Where Temple's bound loses for ¹Σ⁺, ³Σ⁺ and ³Π in BH₂⁵⁺ (line with spacings R and 2R, R = 1 bohr)

Two electrons move in the continuum around fixed nuclei: B, H(1) and H(2) lie on a line in that order, with spacings R and 2R, where R = 1. In atomic units Ĥ = h₁ + h₂ + 1/r₁₂, with h = −∇²/2 − 5/r_B − 1/r_H(1) − 1/r_H(2). Energies omit the nuclear repulsion, 5/1 + 1/2 + 5/3 ≈ 7.167. The point group is C∞v, of whose rotations about the z axis only multiples of 45° are used to sort the states. In each of the sectors ¹Σ⁺ (totally symmetric), ³Σ⁺ and ³Π (transforming like x), the levels are E₀ ≤ E₁ ≤ …, with each multiplet counted once. How is a trial function's residual spread over kinetic energy, and what does weighting it gain?

Bounds are rounded outwards (lower ones and ρ down, upper ones up), and gaps and percentages come from the printed numbers. Gaps, w and w·m are rounded up, and shares of ‖r‖² down.

Certified lower bounds on the levels of h include −13.848 (1σ), −5.077 (2σ), −4.283 (1π), −4.015 (3σ), −2.865 (4σ), −2.433 (2π) and −2.099 (3π). Their sums bound the levels of Ĥ, as the repulsion is positive. Bazley's projection, 1/r₁₂ ≥ (Q r₁₂ Q)⁻¹ with Q spanned by the pairs of 45 orbitals, restores part of it:

sector | some low configurations without repulsion | Bazley's E₀ ≥ | Bazley's E₁ ≥
¹Σ⁺ | (1σ)² −27.696, 1σ 2σ −18.925, 1σ 3σ −17.863 | −24.918 | −17.763
³Σ⁺ | 1σ 2σ −18.925, 1σ 3σ −17.863, 1σ 4σ −16.713 | −17.891 | −16.880
³Π | 1σ 1π −18.131, 1σ 2π −16.281, 1σ 3π −15.947 | −17.039 | −15.693

For a normalized ψ of K symmetrized correlated Gaussians, λ = ⟨Ĥ⟩ is an upper bound and r = (Ĥ − λ)ψ is the residual. If λ < ρ ≤ E₁, then (Ĥ − E₀)(Ĥ − ρ) ≥ 0, which gives Temple's E₀ ≥ λ − ‖r‖²/(ρ − λ). Even with half its kinetic energy, h is certified to stay above −29. So with T the electrons' kinetic energy and any s > 0, Ĥ + c ≥ (T + s)/2 for c = 58 + s/2. Dividing the product by Ĥ + c discounts the residual's short wavelengths, and gives the weighted bound E₀ ≥ λ − μ(ρ + c)/(ρ − λ) for a certified μ ≥ 2⟨r|(T + s)⁻¹|r⟩. Both norms are rounded up far enough to cover the rounding of λ.

Both norms come from m(t) = ⟨r|exp(−tT)|r⟩, in which kinetic energies above about 1/t are damped: ‖r‖² = m(0), and μ must be at least 2∫exp(−st)m(t)dt over t > 0. That integrand is convex, so trapezoids overestimate it, and any μ ≥ Σ w·m will do. The weight w is exp(−st) times the lengths of the intervals beside t, with 2/s for the unbounded one. Each sector's first table has m for several bases, and that sum for the largest, all rounded up. Its second compares some smaller bases' gaps with their error, estimated by the height δ of their λ above the best one.

¹Σ⁺ has ρ = −17.763, s = 20 and c = 68:

t | m, K = 8 | m, K = 32 | m, K = 128 | w | w·m
0 | 97.7 | 14.7 | 3.08 | 5.00×10⁻⁸ | 1.54×10⁻⁷
5×10⁻⁸ | not computed | not computed | 0.710 | 2.00×10⁻⁷ | 1.42×10⁻⁷
2×10⁻⁷ | not computed | not computed | 0.166 | 9.50×10⁻⁷ | 1.58×10⁻⁷
1×10⁻⁶ | not computed | 3.89 | 0.0246 | 4.80×10⁻⁶ | 1.19×10⁻⁷
5×10⁻⁶ | not computed | 0.970 | 0.00537 | 1.90×10⁻⁵ | 1.03×10⁻⁷
2×10⁻⁵ | 44.1 | 0.327 | 0.00169 | 9.50×10⁻⁵ | 1.61×10⁻⁷
0.0001 | 15.2 | 0.0967 | 0.000505 | 0.000480 | 2.43×10⁻⁷
0.0005 | 3.23 | 0.0285 | 0.000157 | 0.00189 | 2.97×10⁻⁷
0.002 | 0.880 | 0.00880 | 4.62×10⁻⁵ | 0.00913 | 4.22×10⁻⁷
0.01 | 0.151 | 0.00198 | 6.77×10⁻⁶ | 0.0393 | 2.67×10⁻⁷
0.05 | 0.0296 | 0.000262 | 5.60×10⁻⁷ | 0.0516 | 2.89×10⁻⁸

The sum is at most 2.10×10⁻⁶. With μ = 2.10×10⁻⁶ and λ = −24.7110639 the gap is 2.10×10⁻⁶·50.237/6.9480639 ≤ 0.0000152, against Temple's 3.08/6.9480639 ≤ 0.444. So E₀ ∈ [−24.7110791, −24.7110639].

K | λ | δ | ‖r‖² | μ | Temple gap/δ | weighted gap/δ
2 | −24.181 | 0.530 | 299 | 1.10 | 88 | 16
4 | −24.590 | 0.121 | 187 | 0.262 | 226 | 16
8 | −24.695 | 0.0161 | 97.7 | 0.0352 | 875 | 16
16 | −24.7091 | 0.00196 | 43.0 | 0.00423 | 3158 | 16
32 | −24.71091 | 0.000154 | 14.7 | 0.000356 | 13739 | 17

³Σ⁺ has ρ = −16.88, s = 20 and c = 68:

t | m, K = 16 | m, K = 64 | m, K = 256 | w | w·m
0 | 45.6 | 8.24 | 2.56 | 2.00×10⁻⁷ | 5.12×10⁻⁷
2×10⁻⁷ | not computed | not computed | 0.278 | 1.00×10⁻⁶ | 2.78×10⁻⁷
1×10⁻⁶ | not computed | not computed | 0.0393 | 4.80×10⁻⁶ | 1.89×10⁻⁷
5×10⁻⁶ | not computed | 0.826 | 0.0104 | 1.90×10⁻⁵ | 1.98×10⁻⁷
2×10⁻⁵ | 16.8 | 0.343 | 0.00412 | 9.50×10⁻⁵ | 3.92×10⁻⁷
0.0001 | 6.21 | 0.116 | 0.00166 | 0.000480 | 7.97×10⁻⁷
0.0005 | 2.11 | 0.0320 | 0.000616 | 0.00189 | 1.17×10⁻⁶
0.002 | 0.658 | 0.0107 | 0.000234 | 0.00913 | 2.14×10⁻⁶
0.01 | 0.168 | 0.00246 | 5.43×10⁻⁵ | 0.0393 | 2.14×10⁻⁶
0.05 | 0.0243 | 0.000358 | 5.91×10⁻⁶ | 0.0516 | 3.05×10⁻⁷

The sum is at most 8.13×10⁻⁶. With μ = 8.13×10⁻⁶ and λ = −17.873078 the gap is 8.13×10⁻⁶·51.12/0.993078 ≤ 0.000419, against Temple's 2.56/0.993078 ≤ 2.58. So E₀ ∈ [−17.873497, −17.873078].

K | λ | δ | ‖r‖² | μ | Temple gap/δ | weighted gap/δ
2 | −17.295 | 0.578 | 190 | 0.834 | 792 | 178
4 | −17.628 | 0.245 | 139 | 0.289 | 758 | 81
8 | −17.796 | 0.0771 | 97.2 | 0.119 | 1376 | 86
16 | −17.858 | 0.0151 | 45.6 | 0.0234 | 3088 | 81

³Π has ρ = −15.693, s = 20 and c = 68 (its Gaussians also reach ³Φ, which Bazley's bound puts above −14.968):

t | m, K = 8 | m, K = 32 | m, K = 128 | w | w·m
0 | 70.0 | 13.9 | 4.94 | 1.00×10⁻⁶ | 4.94×10⁻⁶
1×10⁻⁶ | not computed | not computed | 0.437 | 5.00×10⁻⁶ | 2.19×10⁻⁶
5×10⁻⁶ | not computed | 2.75 | 0.0613 | 1.90×10⁻⁵ | 1.17×10⁻⁶
2×10⁻⁵ | 38.7 | 1.06 | 0.0193 | 9.50×10⁻⁵ | 1.84×10⁻⁶
0.0001 | 16.9 | 0.336 | 0.00721 | 0.000480 | 3.47×10⁻⁶
0.0005 | 3.30 | 0.0824 | 0.00298 | 0.00189 | 5.64×10⁻⁶
0.002 | 0.898 | 0.0247 | 0.00111 | 0.00913 | 1.02×10⁻⁵
0.01 | 0.231 | 0.00577 | 0.000263 | 0.0393 | 1.04×10⁻⁵
0.05 | 0.0472 | 0.000844 | 4.03×10⁻⁵ | 0.0516 | 2.08×10⁻⁶

The sum is at most 4.20×10⁻⁵. With μ = 4.20×10⁻⁵ and λ = −17.01905 the gap is 4.20×10⁻⁵·52.307/1.32605 ≤ 0.00166, against Temple's 4.94/1.32605 ≤ 3.73. So E₀ ∈ [−17.02071, −17.01905].

K | λ | δ | ‖r‖² | μ | Temple gap/δ | weighted gap/δ
2 | −16.493 | 0.526 | 176 | 0.795 | 418 | 99
4 | −16.882 | 0.137 | 127 | 0.229 | 780 | 74
8 | −16.996 | 0.0231 | 70.0 | 0.0393 | 2326 | 68

At most 2.72 m(t) of ‖r‖² can lie at kinetic energies T < 1/t, so the rest lies higher. That share is shown for the largest basis, using a lower bound on its ‖r‖². The table also gives the factors by which the error and the two norms fall as K grows, and the enclosure's width relative to the ionization energy (the ion's ground energy, from a separate trial function, less this level's upper bound: −13.838 + 24.711 = 10.873 for ¹Σ⁺, −13.838 + 17.873 = 4.035 for ³Σ⁺, −13.838 + 17.019 = 3.181 for ³Π).

sector | share of ‖r‖² | K | δ falls by | μ by | ‖r‖² by | width | seconds for the largest basis
¹Σ⁺ | 1 − 2.72·0.166/3.07 ≥ 85% at T > 5000000 | 8 → 32 | 105 | 99 | 6.6 | 0.00014% | 7.6
³Σ⁺ | 1 − 2.72·0.278/2.55 ≥ 70% at T > 5000000 | 4 → 16 | 16 | 12 | 3.0 | 0.010% | 24
³Π | 1 − 2.72·0.437/4.92 ≥ 75% at T > 1000000 | 2 → 8 | 23 | 20 | 2.5 | 0.052% | 12